Weighted cluster bounds for the mass-imbalanced Hubbard model on a chain with four-rings, pentagons and four sites per cell at n = 7/8

Spin-½ electrons move on an infinite one-dimensional lattice with sites A, B, C and D in each cell. Each cell's bonds, with the far end's cell offset in brackets, are of five types:
  α: A–B
  β: A–C, B–D
  γ: C–D
  δ: A–D(1), C–B(1)
  ζ: D–C(1)
Coordination numbers are 3 for A and B, and 4 for C and D.

  H = Σ_bonds [−t↑ T↑_ij − t↓ T↓_ij] + Σ_sites U d_i,

with T↑_ij = c†_i↑ c_j↑ + h.c., T↓_ij = c†_i↓ c_j↓ + h.c., n_i = n_i↑ + n_i↓ and d_i = n_i↑ n_i↓. Here t↑ = 1, t↓ = 0.4 and U = 6. There are n = 7/8 electrons per site, or 7/2 per cell, with any magnetization, and e is the ground-state energy per site. How well do clusters of 2 to 8 sites bound e from below?

Bounds are rounded outwards (lower ones down, upper ones up), and levels are rounded down unless marked “about”. Unless stated otherwise, gaps and percentages come from the printed numbers.

Single bonds. Sharing each site's terms equally among its bonds writes H − μ Σ n_i, with μ = 0.8, as a sum of two-site operators h.
  α, 1 per cell (1 = A, 2 = B): h = −T↑_12 − 0.4 T↓_12 + 2(d_1 + d_2) − (4/15)(n_1 + n_2). With N = 0 to 4 electrons the lowest levels are 0, −19/15, 7/15 − 0.2√74 ≥ −1.2538, 0.2 and 44/15.
  β, 2 per cell (1 = A, 2 = C): h = −T↑_12 − 0.4 T↓_12 + 2 d_1 + 1.5 d_2 − (4/15) n_1 − 0.2 n_2. The levels are 0, −7/30 − (1/30)√901 ≥ −1.2339, −1.2465, 0.0267 and 77/30.
  γ, 1 per cell (1 = C, 2 = D): h = −T↑_12 − 0.4 T↓_12 + 1.5(d_1 + d_2) − 0.2(n_1 + n_2). The levels are 0, −1.2, 0.35 − 0.05√1009 ≥ −1.2383, −0.1 and 2.2.
  δ, 2 per cell (1 = A, 2 = D): the same h as β.
  ζ, 1 per cell (1 = D, 2 = C): the same h as γ.
A cell has ⟨Σ n_i⟩ = 3.5, so e ≥ [−1.2667 + 2 × (−1.2465) − 1.2383 + 2 × (−1.2465) − 1.2383 + 0.8 × 3.5]/4 ≥ −1.4824.

Upper bounds come from trial states. Uncorrelated sites, filled at random so as to minimize just the on-site terms, have energy 0. A Hartree–Fock state in a doubled cell (local spins up to 0.46, a net spin of 0.19 per site, densities that differ by up to 0.30 on equivalent sites) gives e ≤ −0.4434. Matrix-product states of bond dimension 16, 40 and 100 give e ≤ −0.4752, −0.4906 and −0.4946, the last with Sᶻ = 1 per cell. A gap is the distance from a lower bound to −0.4946, relative to the energy 0.4946 gained over the uncorrelated sites.

Anderson's clusters. Averaging a ground state over the lattice's symmetries keeps its energy and gives equivalent terms equal means. The equivalent sites are A ~ B and C ~ D. So if a cluster operator h has the same total coefficient, for each type of term, as one cell of H − μ Σ n_i, then 4e − 3.5μ = ⟨h⟩, which is at least the lowest level λ of h over all sectors of particle number and Sᶻ. Each bound has its own best μ, and a cluster's means refer to a mixture of the lowest states of h with the right density. Several clusters (I, II, …) may share h, and then their λ add. In equal sharing, each of them counts once for every symmetric copy that it has per cell. The table gives the lower bound on e when each total is shared equally, and when the shares are optimized. Sites are named by position, so B1 is site B of cell 1.
row | sites | shape | bonds | largest sector | equal weights | optimized | gap | seconds
(a) | A0 C0 D0; A0 B0 D1; C0 D0 C1 | path; path; path | 1β 1γ; 1α 1δ; 1γ 1ζ | 9 | −1.2244 | −1.1108 | 125% | 0.3
(b) | A0 B0 C0; A0 C1 D1; B0 D0 C1 | path; path; path | 1α 1β; 1γ 1δ; 1β 1ζ | 9 | −1.0883 | −1.0381 | 110% | 0.3
(c) | A0 B0 C0 D0; A0 D0 C1 D1 | 4-ring; path | 1α 2β 1γ; 1γ 1δ 1ζ | 36 | −1.0419 | −1.0006 | 102% | 0.2
(d) | A0 B0 C0 D1; B0 C0 D0 C1 | star; star | 1α 1β 1δ; 1β 1γ 1ζ | 36 | −0.9618 | −0.8300 | 68% | 0.3
(e) | A0 B0 D0 C1 D1 | 5-ring | 1α 1β 1γ 1δ 1ζ | 100 | −0.9097 | −0.8824 | 78% | 0.2
(f) | A0 B0 C0 D0 C1 D1 | 4-ring, two 5-rings | 1α 2β 2γ 1δ 1ζ | 400 | −0.8029 | −0.7276 | 47% | 0.8
(g) | A0 A1 B1 C1 D1 C2 | 4-ring, two dangling sites | 1α 2β 1γ 1δ 1ζ | 400 | −0.8083 | −0.7058 | 43% | 0.8
(h) | A0 B0 C0 D0 B1 C1 D1 | two 4-rings, three 5-rings | 1α 3β 2γ 2δ 1ζ | 1225 | −0.7049 | −0.6689 | 35% | 3
(i) | A0 C0 A1 B1 C1 D1 C2 | two 4-rings, one dangling site | 1α 3β 1γ 2δ 1ζ | 1225 | −0.7138 | −0.6433 | 30% | 3
(j) | A0 B0 C0 D0 A1 B1 C1 D1 | three 4-rings, four 5-rings | 2α 4β 2γ 2δ 1ζ | 4900 | −0.6883 | −0.6417 | 30% | 14
Optimized, (h) with 7 sites beats every equal-weight row. At equal size, optimized (g) beats (f) and (i) beats (h) despite having fewer bonds.

Number the sites as listed, from 1. Row (c) has bonds α 12, β 13 24, γ 34 in I and γ 34, δ 14, ζ 23 in II. Its optimized weights, at μ = 1.13, round to
  h on I = −0.4 T↓_12 − 0.8(T↓_13 + T↓_24)/2 − 0.22 T↓_34 − T↑_12 − 2(T↑_13 + T↑_24)/2 − 0.7 T↑_34 + 6.35(d_1 + d_2)/2 + 3.23(d_3 + d_4)/2 − 1.34(n_1 + n_2)/2 − 0.71(n_3 + n_4)/2.
  h on II = −0.18 T↓_34 − 0.8 T↓_14 − 0.4 T↓_23 − 0.3 T↑_34 − 2 T↑_14 − T↑_23 + 5.65 d_1 + 2.01 d_2 + 2.37 d_3 + 4.39 d_4 − 0.92 n_1 − 0.36 n_2 − 0.46 n_3 − 0.73 n_4.
With 0, 1, 2, … electrons the lowest levels are about 0.00, −2.41, −3.26, −3.528, −3.530, −2.35, −0.88, 1.48, 5.48 on I; 0.00, −2.85, −4.25, −4.429, −4.427, −2.97, −0.20, 3.21, 9.48 on II. The proved minima give e ≥ [−3.5300 − 4.4294 + 1.13 × 3.5]/4 = −1.0011. A separate certificate, not shown, has less rounded coefficients, and its own minima over all particle numbers give −1.0006.

Row (f) has bonds α 12, β 13 24, γ 34 56, δ 16, ζ 45. Its optimized weights, at μ = 1.47, round to
  h = −0.4 T↓_12 − 0.45 T↓_13 − 0.35 T↓_24 − 0.23 T↓_34 − 0.17 T↓_56 − 0.8 T↓_16 − 0.4 T↓_45 − T↑_12 − 1.26 T↑_13 − 0.74 T↑_24 − 0.55 T↑_34 − 0.45 T↑_56 − 2 T↑_16 − T↑_45 + 10.16 d_1 + 1.84 d_2 + 1.4 d_3 + 4.28 d_4 + 2.04 d_5 + 4.28 d_6 − 2.7 n_1 − 0.24 n_2 − 0.22 n_3 − 1.37 n_4 − 0.49 n_5 − 0.86 n_6.
The levels are about 0.00, −4.49, −6.67, −7.51, −8.023, −8.056, −8.055, −6.90, −5.58, −3.72, −0.17, 3.64, 12.24. The proved minimum gives e ≥ [−8.0559 + 1.47 × 3.5]/4 ≥ −0.7278. A separate certificate with less rounded coefficients gives −0.7276.

Row (g) has bonds α 23, β 24 35, γ 45, δ 15, ζ 56. Its optimized weights, at μ = 1.31, round to
  h = −0.4 T↓_23 − 0.21 T↓_24 − 0.59 T↓_35 − 0.4 T↓_45 − 0.8 T↓_15 − 0.4 T↓_56 − T↑_23 − 0.49 T↑_24 − 1.51 T↑_35 − T↑_45 − 2 T↑_15 − T↑_56 + 4.89 d_1 + 3.03 d_2 + 4.08 d_3 + 1.1 d_4 + 9.92 d_5 + 0.98 d_6 − 1.02 n_1 − 0.7 n_2 − 0.9 n_3 − 0.14 n_4 − 2.33 n_5 − 0.15 n_6.
The levels are about 0.00, −4.59, −6.27, −7.10, −7.384, −7.408, −7.407, −6.51, −5.44, −3.23, 0.37, 4.50, 13.52. The proved minimum gives e ≥ [−7.4085 + 1.31 × 3.5]/4 ≥ −0.7059. A separate certificate with less rounded coefficients gives −0.7058.

Row (i) has bonds α 34, β 12 35 46, γ 56, δ 16 24, ζ 67. In its certificate, at μ = 1.42, h is the sum over rows of the coefficient times the average of the operators.
operators | equal share | mean at equal shares (uncertified) | optimized coefficient, rounded
T↑_ij on β bonds, total −2:
  T↑_12 | 1/3 | 0.38 | −0.27
  T↑_35 | 1/3 | 0.43 | −0.29
  T↑_46 | 1/3 | 0.11 | −1.44
T↓_ij on β bonds, total −0.8:
  T↓_12 | 1/3 | 0.05 | −0.14
  T↓_35 | 1/3 | 0.06 | −0.16
  T↓_46 | 1/3 | 0.09 | −0.5
T↑_ij on δ bonds, total −2:
  T↑_16 | 1/2 | 0.43 | −1.2
  T↑_24 | 1/2 | 0.53 | −0.8
T↓_ij on δ bonds, total −0.8:
  T↓_16 | 1/2 | 0.40 | −0.5
  T↓_24 | 1/2 | 0.51 | −0.3
d_i on A and B, total 12:
  d_1 | 1/3 | 0.02 | 2.71
  d_3 | 1/3 | 0.03 | 2.6
  d_4 | 1/3 | 0.06 | 6.69
d_i on C and D, total 12:
  d_2 | 1/4 | 0.05 | 1.38
  d_5 | 1/4 | 0.04 | 1.46
  d_6 | 1/4 | 0.11 | 7.78
  d_7 | 1/4 | 0.02 | 1.38
n_i on A and B, total −2.84:
  n_1 | 1/3 | 0.86 | −0.6
  n_3 | 1/3 | 0.85 | −0.47
  n_4 | 1/3 | 0.90 | −1.77
n_i on C and D, total −2.84:
  n_2 | 1/4 | 0.86 | −0.24
  n_5 | 1/4 | 0.84 | −0.34
  n_6 | 1/4 | 0.91 | −2
  n_7 | 1/4 | 0.91 | −0.26
The terms that leave no choice add −T↑_34 − 0.4 T↓_34 − T↑_56 − 0.4 T↓_56 − T↑_67 − 0.4 T↓_67.
The levels are about 0.00, −4.10, −5.94, −6.72, −7.26, −7.49, −7.544, −7.544, −6.52, −5.39, −3.96, −1.85, 0.71, 5.28, 12.64. The proved minimum gives e ≥ [−7.5441 + 1.42 × 3.5]/4 ≥ −0.6436. A separate certificate with less rounded coefficients gives −0.6433. Equal weights let ⟨T↑_35⟩ exceed ⟨T↑_46⟩ by 0.32, and the optimum brings both to about 0.27.

Reweighting (i) gains 0.0705, or 32% of its gap at equal weights. By the unrounded bounds of separate runs, reweighting only T↑_ij gives 26% of that gain, only d_i gives 19%, only n_i gives 3% and only T↓_ij gives 1%. Reweighting all but T↑_ij gives 45%, all but d_i gives 29%, all but n_i gives 42% and all but T↓_ij gives 80%.

The gap 0.1487 of (i) splits among the terms of H by the difference of their uncertified means:
term | coefficient per site | mean in the bound | in the best trial state | part of the gap
T↑_ij on α bonds | −0.25 | 0.4548 | 0.2652 | 0.047
T↓_ij on α bonds | −0.1 | 0.4152 | 0.1490 | 0.027
T↑_ij on β bonds | −0.5 | 0.2663 | 0.2943 | −0.014
T↓_ij on β bonds | −0.2 | 0.1690 | 0.1228 | 0.009
T↑_ij on γ bonds | −0.25 | 0.4117 | 0.3836 | 0.007
T↓_ij on γ bonds | −0.1 | 0.3159 | 0.2165 | 0.010
T↑_ij on δ bonds | −0.5 | 0.4241 | 0.2791 | 0.073
T↓_ij on δ bonds | −0.2 | 0.3618 | 0.1394 | 0.044
T↑_ij on ζ bonds | −0.25 | 0.4538 | 0.3318 | 0.031
T↓_ij on ζ bonds | −0.1 | 0.3823 | 0.1838 | 0.020
d_i on A and B | 3 | 0.0399 | 0.0192 | −0.062
d_i on C and D | 3 | 0.0433 | 0.0290 | −0.043

Result: −0.6417 ≤ e ≤ −0.4946, a gap of 30%. The lower bound comes from row (j), by a separate certificate that is not shown. The best mean-field energy found, −0.4434, is too high by 0.0512 to 0.1983.